14 free fermions in a polyomino of 15 squares

· · · A B ·
· C D E F ·
G H I J K L
M N · · O ·

A to O are unit squares. Spinless fermions fill the lowest 14 levels λₙ of the continuum −∇² in their union, which has hard walls. Bound each level and the total energy. Do these levels obey Pólya's conjecture?

Bounds are rounded outwards (lower ones down, upper ones up), and the levels' ratios to Pólya's bound are rounded down. Gaps and percentages come from the printed bounds.

With area 15, the Li–Yau bound on the sum is 2π×14²/15 ≥ 82.10. Cutting the region into rectangles, and freeing each side that isn't entirely wall, lowers every level. A rectangle's levels are π² times the sum of (half-waves/length)² along x and y:

piece | size | hard on | levels/π²
ABEFJK | 2×3 | top | 0 + (1/6)² = 1/36; 0 + (1/2)² = 1/4; (1/2)² + (1/6)² = 5/18; (1/2)² + (1/2)² = 1/2; 0 + (5/6)² = 25/36; (1/2)² + (5/6)² = 17/18; 1 + (1/6)² = 37/36; too high: 1 + (1/2)² = 5/4
CHN | 1×3 | bottom, top | 0 + (1/3)² = 1/9; 0 + (2/3)² = 4/9; 0 + 1 = 1; 1 + (1/3)² = 10/9; too high: 1 + (2/3)² = 13/9
DI | 1×2 | bottom, top | 0 + (1/2)² = 1/4; 0 + 1 = 1; too high: 1 + (1/2)² = 5/4
GM | 1×2 | left, bottom, top | (1/2)² + (1/2)² = 1/2; too high: (1/2)² + 1 = 5/4
L | 1×1 | right, bottom, top | too high: (1/2)² + 1 = 5/4
O | 1×1 | left, right, bottom | too high: 1 + (1/2)² = 5/4

Hard partitions raise every level:

piece | size | levels/π²
AB, MN | 2×1 | (1/2)² + 1 = 5/4; 1 + 1 = 2; too high: (3/2)² + 1 = 13/4
CDEFHIJK | 4×2 | (1/4)² + (1/2)² = 5/16; (1/2)² + (1/2)² = 1/2; (3/4)² + (1/2)² = 13/16; (1/4)² + 1 = 17/16; (1/2)² + 1 = 5/4; 1 + (1/2)² = 5/4; (3/4)² + 1 = 25/16; (5/4)² + (1/2)² = 29/16; 1 + 1 = 2; too high: (1/4)² + (3/2)² = 37/16
G, L, O | 1×1 | 1 + 1 = 2; too high: 1 + 2² = 5

Crouzeix–Raviart levels μₙ on triangles of diameter at most h give 1/λₙ ≤ 1/μₙ + (0.1893h)² (Liu). This proves λ₁₆ ≥ 19.1, which lets the Lehmann–Goerisch method turn 15 piecewise polynomial Ritz functions into lower bounds. Level by level, there are four lower bounds and two upper ones:

n | ≥ cut | ≥ enclosing 6×4 box | ≥ Liu | ≥ Lehmann | ≤ Ritz | ≤ partitioned
1 | 0.27 | 0.89 | 2.39 | 2.41971 | 2.41973 | 3.09
2 | 1.09 | 1.71 | 3.56 | 3.59967 | 3.59969 | 4.94
3 | 2.46 | 2.74 | 4.96 | 4.99684 | 4.99685 | 8.02
4 | 2.46 | 3.08 | 5.85 | 5.93143 | 5.93147 | 10.49
5 | 2.74 | 3.56 | 7.08 | 7.15938 | 7.15941 | 12.34
6 | 4.38 | 4.93 | 9.74 | 9.88523 | 9.88529 | 12.34
7 | 4.93 | 5.00 | 10.16 | 10.27810 | 10.27815 | 12.34
8 | 4.93 | 5.82 | 10.81 | 10.95945 | 10.95952 | 12.34
9 | 6.85 | 6.64 | 11.59 | 11.77026 | 11.77034 | 15.43
10 | 9.32 | 6.85 | 12.27 | 12.42864 | 12.42872 | 17.89
11 | 9.86 | 7.47 | 13.75 | 13.93187 | 13.93198 | 19.74
12 | 9.86 | 8.01 | 14.35 | 14.60907 | 14.60924 | 19.74
13 | 10.14 | 9.32 | 14.81 | 15.04217 | 15.04236 | 19.74
14 | 10.96 | 9.93 | 16.60 | 16.87300 | 16.87342 | 19.74

Below, bracketing sums the cut and partitioned columns, and the finer Liu row and the last row sum theirs. The other rows are separate runs. Rows with a polynomial degree use Lehmann–Goerisch and Ritz, on meshes that are plain or graded towards the re-entrant corners. Liu's totals are compared with the last upper bound.

method | size | total ≥ | total ≤ | gap/upper | time
bracketing | 6 and 6 pieces | 80 | 189 | 58% | –
Liu, h = 0.50 | 338 edges | 117.4 | – | 16% | 40 ms
Liu, h = 0.13 | 5672 edges | 137.9 | – | 1.4% | 0.6 s
degree 2 | 99 functions | no bound, as Ritz value 15 is 20.04 | 146.9 | – | 6 ms
degree 3 | 238 functions | 136.6 | 140.7 | 2.9% | 30 ms
degree 3, graded | 850 functions | 139.18 | 140.11 | 0.66% | 70 ms
degree 5, graded | 4176 functions | 139.8848 | 139.8862 | 0.0010% | 0.3 s

Pólya's λₙ ≥ 4πn/15 holds for all 14: in order, the levels are at least 2.88, 2.14, 1.98, 1.77, 1.70, 1.96, 1.75, 1.63, 1.56, 1.48, 1.51, 1.45, 1.38, 1.43 times as high. Summed, it would give 87.96, or 63% of the last upper bound.